12 repelling beads joined by 14 springs

Classical beads a to l move in a plane. Each of the springs ab, al, bc, bi, cd, de, ef, ek, fg, fl, gh, hi, ij, jk has the energy r²/2, and each of the 66 pairs of beads adds 1/r, r being their distance. Springs can cross. Enclose the lowest energy E₀.

Bounds are rounded outwards (lower ones down, upper ones up), the best c down, and energies in other dimensions up. Unless stated otherwise, gaps come from the printed bounds.

For any w > 0, 1/r ≥ m(w) − wr²/2 with m = (3/2)w^(1/3), and equality at w = 1/r³. Giving each pair a weight w leaves Σ m(w) plus a quadratic form in the positions, with the matrix Ω = L − L(w), where L is the springs' graph Laplacian and L(w) that of the weights. So Ω ⪰ 0 proves E₀ ≥ Σ m(w).

Equal weights. The degrees are 2, 3, 2, 2, 3, 3, 2, 2, 3, 2, 2, 2, and det(λ − L) = λ(λ − 1)²(λ − 3)²(λ − 4)(λ³ − 8λ² + 17λ − 8)². Its lowest nonzero root, 0.6571, must cover the eigenvalue 12w of L(w), so w = 0.05475 (rounded down) and E₀ ≥ 37.59.

Paths. There are 14, 20, 28, 4 pairs at graph distances D = 1, 2, 3, 4. Try w = c/D³. By Cauchy–Schwarz a pair's r² is at most D times the sum of r² along a shortest path, so it loads each spring there by c/D², shared equally among such paths. The loads, divided by c, are
bi ef: 1 + 4/4 + 8/9 + 2/16 = 3.0139
ab bc de ek fg fl hi ij: 1 + 3/4 + 6/9 + 1/16 = 2.4792
al cd gh jk: 1 + 2/4 + 5/9 + 1/16 = 2.1181
Loads up to 1 keep Ω ⪰ 0, so c ≈ 0.3318. The unrounded c gives m ≈ 1.0384, 0.5192, 0.3461, 0.2596 and E₀ ≥ 35.65. Testing Ω directly allows c = 0.5028, for 40.95.

Free weights. E is convex in the Gram matrix of the beads, so its minimum in 11 dimensions is easy to find, and its unrounded distances give the best w, here rounded down.
pairs | D | r | w | m | r in 2D
ab bc de ek fg fl hi ij | 1 | 1.421 | 0.348 | 1.0551 | 1.38
al cd gh jk | 1 | 1.304 | 0.45 | 1.1495 | 1.12
bi ef | 1 | 1.665 | 0.216 | 0.9000 | 2.17
ac dk gl hj | 2 | 2.252 | 0.0875 | 0.6659 | 2.23
af bd bl ce ej fh gi ik | 2 | 2.325 | 0.0796 | 0.6453 | 1.90
ai bh bj ci df eg el fk | 2 | 2.645 | 0.054 | 0.5670 | 3.19
ad ag ck cl dj gj hk hl | 3 | 2.904 | 0.0408 | 0.5164 | 3.12
ae bg bk cf di eh fj il | 3 | 3.025 | 0.0361 | 0.4957 | 2.91
ah cj dl gk | 3 | 2.989 | 0.0374 | 0.5016 | 3.80
aj ch dg kl | 3 | 3.743 | 0.019 | 0.4003 | 4.41
be bf ei fi | 3 | 2.599 | 0.0569 | 0.5769 | 1.54
ak cg dh jl | 4 | 3.894 | 0.0169 | 0.3849 | 4.26
Ω has the diagonal 0.79, 1.635, 0.79, 0.79, 1.635, 1.635, 0.79, 0.79, 1.635, 0.79, 0.79, 0.79, and exact elimination finds only the positive pivots 0.790, 1.10, 0.474, 0.260, 0.488, 0.917, 0.410, 0.006, 0.207, 0.005, 0.0007. So E₀ ≥ 42.75. Weights of 14 digits (0.01 s) give 42.76, and with the best of 150 descents in 2D,
42.76 ≤ E₀ ≤ 44.47.

Relative to the upper bound, the gap is 15% with equal weights, 20% with paths, 7.9% with the best c and 3.8% with free weights. The relaxed optimum spans 3 dimensions (numerically), with Σx² = 15.4, 15.4, 8.22 along its principal axes. The trial has Σx² = 21.8, 21.8. Of the gap, from unrounded values, 17.4% is the quadratic form Ω, and the tangents lose 82.6%, led by the rows of be (33.2%), af (11.6%) and ai (10.0%). The best energies found in 1D (63.86) and in 3D (42.77) obey the same bound.